Order of two Bloch levels at W in a face-centred cubic lattice with space group F4̄3m

A particle in the infinite continuum has H = −∇² + V, with

V = −2 C₁ + C₂
C₁ = cos x cos y cos z
C₂ = sin x sin y sin z

Lengths are in units of a/2π and energies of (2πħ/a)²/2m, for a cube of side a. Reciprocal vectors G = (h, j, l) have integer entries that are all even or all odd, and |G|² = h² + j² + l².

At Bloch vectors ±k, with k = (1, 1/2, 0), sector A is even under (x, y, z) → (z, y, x), and odd under (−x, −y, z). Sector B is odd under (−z, y, −x) and (−x, −y, z). Bound their lowest levels, E_A and E_B, and Δ = E_B − E_A.

Bounds are rounded outwards (lower ones down, upper ones up). Percentages and bounds on Δ come from the printed numbers.

Term by term V ≥ −(2×1 + 1×1) = −3, and subdividing the cell proves V ≥ v = −2.01.

Sector A has symmetrized waves of kinetic energy 1.25, 3.25, 5.25, …, of which nine are needed.

function | kinetic energy t | mean square
f₁ = cos x sin(y/2) + sin(y/2) cos z | 1.25 | 1/2
f₂ = cos x sin(3y/2) + sin(3y/2) cos z | 3.25 | 1/2
f₃ = sin 2x cos(y/2) sin z + sin x cos(y/2) sin 2z | 5.25 | 1/4
f₄ = cos 2x sin(y/2) cos z + cos x sin(y/2) cos 2z | 5.25 | 1/4
f₅ = sin 2x cos(3y/2) sin z + sin x cos(3y/2) sin 2z | 7.25 | 1/4
f₆ = cos 2x sin(3y/2) cos z + cos x sin(3y/2) cos 2z | 7.25 | 1/4
f₇ = cos x sin(5y/2) + sin(5y/2) cos z | 7.25 | 1/2
f₈ = sin 2x cos(5y/2) sin z + sin x cos(5y/2) sin 2z | 11.25 | 1/4
f₉ = cos 2x sin(5y/2) cos z + cos x sin(5y/2) cos 2z | 11.25 | 1/4

C₁f₁ = −(1/4) f₁ + (1/4) f₂ − (1/4) f₄ + (1/4) f₆
C₂f₁ = (1/4) f₃ − (1/4) f₅
Vf₁ = 0.5 f₁ − 0.5 f₂ + 0.25 f₃ + 0.5 f₄ − 0.25 f₅ − 0.5 f₆
C₁f₂ = (1/4) f₁ + (1/4) f₄ + (1/4) f₇ + (1/4) f₉
C₂f₂ = (1/4) f₃ − (1/4) f₈
Vf₂ = −0.5 f₁ + 0.25 f₃ − 0.5 f₄ − 0.5 f₇ − 0.25 f₈ − 0.5 f₉

So f₁ has energy θ = 1.25 + 0.5 = 1.75, and squared couplings (after normalization) w₂ = 0.5² = 0.25, w₃ = 0.25²/2 = 0.03125, w₄ = 0.5²/2 = 0.125, w₅ = 0.25²/2 = 0.03125 and w₆ = 0.5²/2 = 0.125. Orthogonal to f₁ and f₂, H ≥ t + v ≥ 5.25 − 2.01 = 3.24. So E = 1.492 is a lower bound if the Schur complement of H − E on f₁ and f₂ is nonnegative. Each other function lowers that by at most the product of its couplings over t + v − E, which leaves 1/2 × [[a, b], [b, c]], with
a = 0.258 − 0.15625/1.748 − 0.15625/3.748 ≥ 0.1269
c = 1.758 − 0.15625/1.748 − 0.25/3.748 − 0.15625/7.748 ≥ 1.5817
|b| = |−0.5 + 0.09375/1.748| ≤ 0.4464
As a > 0 and ac ≥ b², E_A ≥ 1.492. From above, f₁ + u f₂ has energy (1.75 − u + 3.25 u²)/(1 + u²), and u = 0.3 gives E_A ≤ 1.599.

Sector B starts at t = 1.25, 3.25, 5.25, …, of which nine are needed.

function | t | mean square
g₁ = cos x sin(y/2) − sin(y/2) cos z | 1.25 | 1/2
g₂ = cos x sin(3y/2) − sin(3y/2) cos z | 3.25 | 1/2
g₃ = sin 2x cos(y/2) sin z − sin x cos(y/2) sin 2z | 5.25 | 1/4
g₄ = cos 2x sin(y/2) cos z − cos x sin(y/2) cos 2z | 5.25 | 1/4
g₅ = sin 2x cos(3y/2) sin z − sin x cos(3y/2) sin 2z | 7.25 | 1/4
g₆ = cos 2x sin(3y/2) cos z − cos x sin(3y/2) cos 2z | 7.25 | 1/4
g₇ = cos x sin(5y/2) − sin(5y/2) cos z | 7.25 | 1/2
g₈ = sin 2x cos(5y/2) sin z − sin x cos(5y/2) sin 2z | 11.25 | 1/4
g₉ = cos 2x sin(5y/2) cos z − cos x sin(5y/2) cos 2z | 11.25 | 1/4

C₁g₁ = (1/4) g₁ − (1/4) g₂ − (1/4) g₄ + (1/4) g₆
C₂g₁ = (1/4) g₃ − (1/4) g₅
Vg₁ = −0.5 g₁ + 0.5 g₂ + 0.25 g₃ + 0.5 g₄ − 0.25 g₅ − 0.5 g₆
C₁g₂ = −(1/4) g₁ + (1/4) g₄ − (1/4) g₇ + (1/4) g₉
C₂g₂ = (1/4) g₃ − (1/4) g₈
Vg₂ = 0.5 g₁ + 0.25 g₃ − 0.5 g₄ + 0.5 g₇ − 0.25 g₈ − 0.5 g₉

Here θ = 1.25 − 0.5 = 0.75, and w₂ = 0.5² = 0.25, w₃ = 0.25²/2 = 0.03125, w₄ = 0.5²/2 = 0.125, w₅ = 0.25²/2 = 0.03125 and w₆ = 0.5²/2 = 0.125. Keeping g₁ and g₂, with E = 0.547 below 5.25 − 2.01:
a = 0.203 − 0.15625/2.693 − 0.15625/4.693 ≥ 0.1116
c = 2.703 − 0.15625/2.693 − 0.25/4.693 − 0.15625/8.693 ≥ 2.5737
|b| = |0.5 + 0.09375/2.693| ≤ 0.5349
As a > 0 and ac ≥ b², E_B ≥ 0.547. From above, g₁ + u g₂ has energy (0.75 + u + 3.25 u²)/(1 + u²), and u = −0.19 gives E_B ≤ 0.654.

So far −1.052 ≤ Δ ≤ −0.838, which already puts B lower. Now let P project on a sector's n functions of least kinetic energy, listed above or not. Ritz's upper bound ignores the rest. Schur's lower bound keeps the couplings to them, but lowers V to −2.01 among them. Aronszajn's lowers W = V + 2.01 ≥ 0 to WP(PWP)⁻¹PW, and also bounds the second level, which Temple's inequality needs.

sector | n | Ritz (upper) | Schur | Aronszajn | Temple | (upper − best lower)/splitting | time
A | 1 | 1.75 | 0.90 | 0.98 | −1.08 | 80% | 5 ms
A | 4 | 1.570 | 1.528 | 1.529 | 1.470 | 4.3% | 5 ms
A | 11 | 1.54115 | 1.54080 | 1.54080 | 1.53894 | 0.037% | 4 ms
A | 25 | 1.5408601 | 1.5408573 | 1.5408573 | 1.5408291 | 0.00029% | 7 ms
B | 1 | 0.75 | 0.37 | 0.43 | 0.09 | 33% | 4 ms
B | 4 | 0.612 | 0.572 | 0.574 | 0.538 | 4.0% | 4 ms
B | 11 | 0.58302 | 0.58266 | 0.58267 | 0.58146 | 0.037% | 5 ms
B | 25 | 0.5827116 | 0.5827100 | 0.5827100 | 0.5826998 | 0.00017% | 7 ms

Hence −0.9581501 ≤ Δ ≤ −0.9581457, and B is lower. Among all the levels at this k (uncertified), E_A is band 4 and E_B is band 1.

First-order perturbation theory gives Δ = −1. Second order gives 1.75 − 0.25/2 − 0.15625/4 − 0.15625/6 ≈ 1.560 for A, which is provably too high, by about 2.0% of |Δ|. For B it gives 0.75 − 0.25/2 − 0.15625/4 − 0.15625/6 ≈ 0.560, which is provably too low, by about 2.4% of |Δ|.

Against E_B ≈ 0.5827102 (from a more precise calculation), at n = 11 the Ritz value, 0.5830139, is 0.0003037 too high and the Schur bound, 0.5826666, is 0.0000436 too low. The omitted part of the state has mean kinetic energy 14 and mean potential −0.4 (uncertified), where the bound assumes −2.01. Giving every omitted function the least of their kinetic energies, 13.25, makes the Schur bound 0.5826305, which multiplies its error by 1.8. Using the floor −3 instead makes the Schur bound 0.5826339, which multiplies its error by 1.8.